Is there a complete gap above band 2 of a hexagonal lattice with space group P3̄?

An atom in the infinite continuum has H = −∇² + V with

V = 0.8 [cos(x + z) + cos(y − z) + cos(x − y − z)] − [cos(2x − y + z) + cos(x − 2y − z) + cos(x + y − z)].

The coordinates are the phases bᵢ·r of the cell's reciprocal basis, so ∇² = ∂x² + ∂x∂y + ∂y² + 0.5∂z², with energies in units of ħ²b₁²/2m. Reciprocal vectors G = (h, j, l) have integer entries, and |G|² = h² + hj + j² + 0.5l². Bound Δ = min E₃(k) − max E₂(k), over the whole Brillouin zone of the primitive cell. Γ is the point k = 0.

Bounds are rounded outwards (lower ones down, upper ones up), and squared distances are rounded up. Percentages and bounds on Δ come from the printed numbers, unless marked “before rounding” or “by slope”.

Term by term V ≥ −(0.8×3 + 1×3) = −5.4, and subdividing the cell proves V ≥ v = −4.69. Treated as separate oscillators (uncertified), the wells give Δ ≈ 1.1.

well at (in units of π) | per primitive cell | V | curvatures κ | quanta √(2κ) | lowest level
(2/3, 4/3, 0.15) | 2 | −4.69 | 2.34, 5.03, 5.03 | 2.16, 3.17, 3.17 | −0.44
(0.06, 0.67, 0.67) | 6 | −3.14 | 1.23, 4.21, 5.02 | 1.57, 2.90, 3.17 | 0.68
(0, 0, 0) | 1 | −0.60 | 0.300, 3.30, 3.30 | 0.775, 2.57, 2.57 | 2.36

Symmetry and time reversal leave 1/6 of the zone, a polyhedron with corners A = (0, 0, 1/2), A′ = (0, 0, −1/2), (2/3, −1/3, 1/2), (2/3, −1/3, −1/2), (1/3, 1/3, 1/2) and (1/3, 1/3, −1/2), where |k|² ≤ 11/24. Plane waves up to a cutoff give upper bounds. On the rest H(k) ≥ d(G) = (|G| − |k|max)² − 4.69. If every d exceeds −0.3, subtracting Σ V|G⟩⟨G|V/(d + 0.3) over them (Schur) gives a lower matrix, whose levels below −0.3 are lower bounds at every k. Where a coarse search puts the edges, the two matrices give:

G² up to | waves | least d | E₂ at Γ | E₃ at A
2 | 23 | (√3 − 0.677)² − 4.69 ≈ −3.6 | ≤ −0.519, no lower bound | ≤ −0.033, no lower bound
4.5 | 73 | (√5 − 0.677)² − 4.69 ≈ −2.3 | ≤ −0.852, no lower bound | ≤ −0.349, no lower bound
7.5 | 157 | (√8 − 0.677)² − 4.69 ≈ −0.1 | [−1.332, −1.040] | [−1.035, −0.445]
11.5 | 273 | (√12 − 0.677)² − 4.69 ≈ 3.1 | [−1.081, −1.060] | [−0.473, −0.462]
16 | 443 | (√16.5 − 0.677)² − 4.69 ≈ 6.8 | [−1.0682, −1.0660] | [−0.46608, −0.46521]

With 443 waves, the symmetry points and corners show that Δ ≤ −0.465 + 1.069 = 0.604:

k | levels for V = 0 | lower bands, roughly | E₂ | E₃
Γ | 0, 1/2 (×2) | −1.18 | [−1.069, −1.066] | [−0.444, −0.442]
A | 1/8 (×2), 9/8 (×14) | −1.17 | [−1.077, −1.074] | [−0.467, −0.465]
M = (1/2, 0, 0) | 1/4 (×2), 3/4 (×6) | −1.14 | [−1.106, −1.102] | [−0.401, −0.399]
K = (1/3, 1/3, 0) | 1/3 (×3) | −1.12 | [−1.124, −1.120] | [−0.399, −0.397]
L = (1/2, 0, 1/2) | 3/8 (×4) | −1.14 | [−1.107, −1.103] | [−0.407, −0.405]
H = (2/3, −1/3, 1/2) | 11/24 (×6) | −1.12 | [−1.124, −1.119] | [−0.392, −0.389]

In between, use that H(k) − |k|² is affine in k. Cut the domain into eight cells and freeze the two lowest states of each centre. Their top Ritz value is at least E₂ and convex in k, so the corners prove E₂ ≤ −0.851:

corners (worst 6 cells) | top Ritz value there
(1/3, −1/6, 0), (2/3, −1/3, 1/2), (2/3, −1/3, −1/2), (1/3, 1/3, −1/2) | −1.035, −0.878, −1.000, −0.851
(1/6, 1/6, 0), (2/3, −1/3, 1/2), (1/3, 1/3, 1/2), (1/3, 1/3, −1/2) | −1.038, −0.858, −1.008, −0.871
(1/6, 1/6, 0), (2/3, −1/3, 1/2), (1/3, −1/6, 0), (1/3, 1/3, −1/2) | −1.041, −0.883, −1.041, −0.868
A, A′, (1/3, −1/6, 0), (1/6, 1/6, 0) | −0.915, −0.916, −1.040, −1.040
(1/3, −1/6, 0), A′, (2/3, −1/3, −1/2), (1/3, 1/3, −1/2) | −0.989, −0.952, −0.996, −0.947
A, (2/3, −1/3, 1/2), (1/3, 1/3, 1/2), (1/6, 1/6, 0) | −0.949, −0.955, −1.005, −0.993

For E₃, cut the domain afresh, and in each cell add to the lower matrix a large multiple of the projector on the centre's two lowest states. That has rank two, so the least eigenvalue μ is still at most E₃. For any point c, μ − |k − c|² is concave in k, so its least value at the corners bounds the whole cell. With rounded entries this gives E₃ ≥ −0.635:

corners (worst 6 cells) | μ there | c | squared distance to c | least difference
A, A′, (1/3, −1/6, 0), (1/6, 1/6, 0) | −0.510, −0.510, −0.421, −0.420 | (0, 0, 0) | 0.125, 0.125, 0.084, 0.084 | −0.635
(1/6, 1/6, 0), (2/3, −1/3, 1/2), (1/3, −1/6, 0), (1/3, 1/3, −1/2) | −0.420, −0.400, −0.420, −0.398 | (0.5, 0, 0) | 0.084, 0.209, 0.084, 0.209 | −0.609
(1/6, 1/6, 0), (2/3, −1/3, 1/2), (1/3, 1/3, 1/2), (1/3, 1/3, −1/2) | −0.422, −0.399, −0.395, −0.395 | (0.5, 0, 0) | 0.084, 0.209, 0.209, 0.209 | −0.608
(1/3, −1/6, 0), (2/3, −1/3, 1/2), (2/3, −1/3, −1/2), (1/3, 1/3, −1/2) | −0.424, −0.395, −0.396, −0.397 | (0.5, 0, 0) | 0.084, 0.209, 0.209, 0.209 | −0.606
(1/3, −1/6, 0), A′, (2/3, −1/3, −1/2), (1/3, 1/3, −1/2) | −0.433, −0.471, −0.403, −0.399 | (0.27, 0, −0.42) | 0.110, 0.077, 0.140, 0.140 | −0.548
A, (2/3, −1/3, 1/2), (1/3, 1/3, 1/2), (1/6, 1/6, 0) | −0.472, −0.404, −0.399, −0.428 | (0.27, −0.01, 0.43) | 0.073, 0.137, 0.147, 0.117 | −0.546

Conversely, E₂ ≥ −1.0682 at Γ and E₃ ≤ −0.46521 at A, so Δ ≤ 0.60299. The slack is the distance to that, as a share of its size. Now bisect the worst cell repeatedly, each half keeping its parent's bound if that is better. Here the corner values and distances aren't rounded. For comparison, the last column uses only that √(E + 4.69) has slope at most 1 in k, with at least as many cells.

cells | max E₂ ≤ | min E₃ ≥ | Δ ≥ | slack | time | Δ ≥, by slope
3 + 3 | −0.688 | −0.709 | −0.021 | 103% | 0.5 s | −3.998
8 + 8 | −0.851 | −0.635 | 0.216 | 64% | 1.7 s | −3.119
40 + 40 | −0.995 | −0.504 | 0.491 | 19% | 8.8 s | −1.620
200 + 200 | −1.054 | −0.467 | 0.587 | 2.7% | 40 s | −0.663
800 + 200 | −1.0655 | −0.4662 | 0.5993 | 0.61% | 61 s | −0.144

So 0.5993 ≤ Δ ≤ 0.60299, and the gap is complete. Before rounding, the cutoff's uncertainty in the two levels behind the upper bound makes up 84% of this interval. The cells that could still hold the edges are too spread out to locate them. The oscillator estimate is about 1.8 times the gap.

The same proof at other depths gives:

V scaled by | max E₂ | min E₃ | Δ
0.25 | [0.405, 0.426] | [0.262, 0.270] | [−0.164, −0.135]
0.5 | [0.057, 0.067] | [0.093, 0.107] | [0.026, 0.050]
0.75 | [−0.456, −0.452] | [−0.158, −0.144] | [0.294, 0.312]
1 | [−1.0682, −1.0655] | [−0.4662, −0.46521] | [0.5993, 0.60299]

The gap opens between 0.25 and 0.5 times this depth.